Exactly solvable pieces for the spin-5/2 Heisenberg model on the simple cubic lattice with third-neighbour bonds, J = (1, 1)

Spins 5/2 sit on the infinite simple cubic lattice with third-neighbour bonds. Its 3D cell has one site (A), and A(1,0,0) is A shifted by (1,0,0) cells. Each cell's seven bonds form two symmetry classes:
class 1, J₁ = 1: A–A(1,0,0), A–A(0,1,0), A–A(0,0,1) (first neighbours, making a connected net)
class 2, J₂ = 1: A–A(1,1,1), A–A(1,1,−1), A–A(1,−1,1), A–A(1,−1,−1) (third neighbours, making separate nets)
H = Σ J Sᵢ·Sⱼ counts each bond once, with ħ = 1. Bound the ground-state energy per site, e.

Decimal bounds are rounded outwards (lower ones down, upper ones up). Gaps and percentages come from the printed numbers.

Let cₖ be the mean of ⟨S·S⟩ over class k. The classes have 3 and 4 bonds per site, so e = 3c₁ + 4c₂. An operator inequality on a small piece, averaged over its symmetry copies, constrains c₁ and c₂ in any state. Minimizing e under such constraints gives a lower bound. A piece's sites are numbered as listed, and a sum of spins shares its letter with its quantum number.

Single bonds allow −35/4 ≤ c₁, c₂ ≤ 25/4, so e ≥ −245/4, with the optimum c = (−35/4, −35/4).

Stars.
(a) On the 14-arm star {A, A(1,0,0), A(−1,0,0), A(0,1,0), A(0,−1,0), A(0,0,1), A(0,0,−1), A(1,1,1), A(1,1,−1), A(1,−1,1), A(1,−1,−1), A(−1,1,1), A(−1,1,−1), A(−1,−1,1), A(−1,−1,−1)}, K = S₂+…+S₁₅ and T = S₁+K give S₁·K = (1/2)T(T+1) − (1/2)K(K+1) − 35/8, with minimum −90 at (K, T) = (35, 65/2) (next −175/2 at (34, 63/2), then −85 at (33, 61/2)). Its six class-1 and eight class-2 bonds give 6c₁ + 8c₂ ≥ −90, which the last optimum's −245/2 violates.
By (a), e = (1/2)(6c₁ + 8c₂) ≥ −45, now at c = (−25/4, −105/16).

Complete multipartite pieces.
(b) On the complete bipartite graph of 2 + 5 sites {A, A(2,0,0), A(1,0,0), A(1,1,1), A(1,1,−1), A(1,−1,1), A(1,−1,−1)}, K = S₁+S₂, L = S₃+…+S₇ and T = K+L give K·L = (1/2)T(T+1) − (1/2)L(L+1) − (1/2)K(K+1), with minimum −135/2 at (K, L, T) = (5, 25/2, 15/2) (next −125/2 at (5, 23/2, 13/2)). Its bonds 1–3, 2–3 (class 1) and 1–4, 1–5, 1–6, 1–7, 2–4, 2–5, 2–6, 2–7 (class 2) give 2c₁ + 8c₂ ≥ −135/2, which the last optimum's −65 satisfies.
They gain nothing, as c = (−25/4, −105/16) still satisfies all 12 inequalities kept for these pieces. The others aren't listed here.

Trial states give upper bounds.
Put A up, reversing with each step along the first, second or third axis. Then 3 of 3 and 4 of 4 bonds are antiparallel, so c = (−25/4, −25/4) and e ≤ −175/4 = −43.75.
On each antiparallel bond, with i up and j down, now apply exp(−2iθ SˣᵢSʸⱼ), and write s = sin θ, u = cos θ. These gates commute, and a partner of spin S shortens a site's mean spin by u^(2S). Summing 2S over a site's partners gives m = 70. With g = uᵐ⁻¹, a gated bond's ⟨S·S⟩ is multiplied by gᵢgⱼ + s(gᵢ + gⱼ):
  c₁ = −(25/4)u¹³⁸ − (25/2)su⁶⁹
  c₂ = −(25/4)u¹³⁸ − (25/2)su⁶⁹
At s = 0.01, c ≈ (−6.33159, −6.33159) and e ≤ −44.3211.

Each row keeps the pieces above it, except in the last column. Gaps run from the exact fractions above to the −44.3211 of the gated state, relative to its magnitude.
pieces added | inequalities kept for these pieces (the strongest for each left side) | e ≥ | gap | e ≥ from these and single bonds
single bonds | 4 | −61.2500 | 38% | −61.2500
stars | 6 | −45.0000 | 1.5% | −45.0000
complete multipartite pieces | 12 | −45.0000 | 1.5% | −46.9643
The last column also rests on:
  8c₁ + 4c₂ ≥ −80, from equal weights on the complete bipartite graph of 2 + 6 sites {A, A(1,1,0), A(1,0,0), A(0,1,0), A(0,0,1), A(0,0,−1), A(1,1,1), A(1,1,−1)}
  for complete multipartite pieces, e = (5/14)(2c₁ + 8c₂) + (2/7)(8c₁ + 4c₂) ≥ −675/28 − 160/7 = −1315/28
Of the inequalities kept in all rows together, 15 aren't printed above, as no bound in the table needs them.

So −45.0000 ≤ e ≤ −44.3211. With e ≤ −44.3211, single bonds and the lettered inequalities force c₁ ≤ −5.285; −7.117 ≤ c₂ ≤ −4.517.

Varying J₂ alone also uses:
  6c₁ ≥ −40, from equal weights on the six-arm star {A, A(1,0,0), A(−1,0,0), A(0,1,0), A(0,−1,0), A(0,0,1), A(0,0,−1)}
  8c₂ ≥ −105/2, from equal weights on the eight-arm star {A, A(1,1,1), A(1,1,−1), A(1,−1,1), A(1,−1,−1), A(−1,1,1), A(−1,1,−1), A(−1,−1,1), A(−1,−1,−1)}
The bound is then a broken line:
J₂ | optimal c | e ≥
0 to 1 | (−20/3, −25/4) | −20 − 25J₂
1 to 2 | (−25/4, −105/16) | −75/4 − (105/4)J₂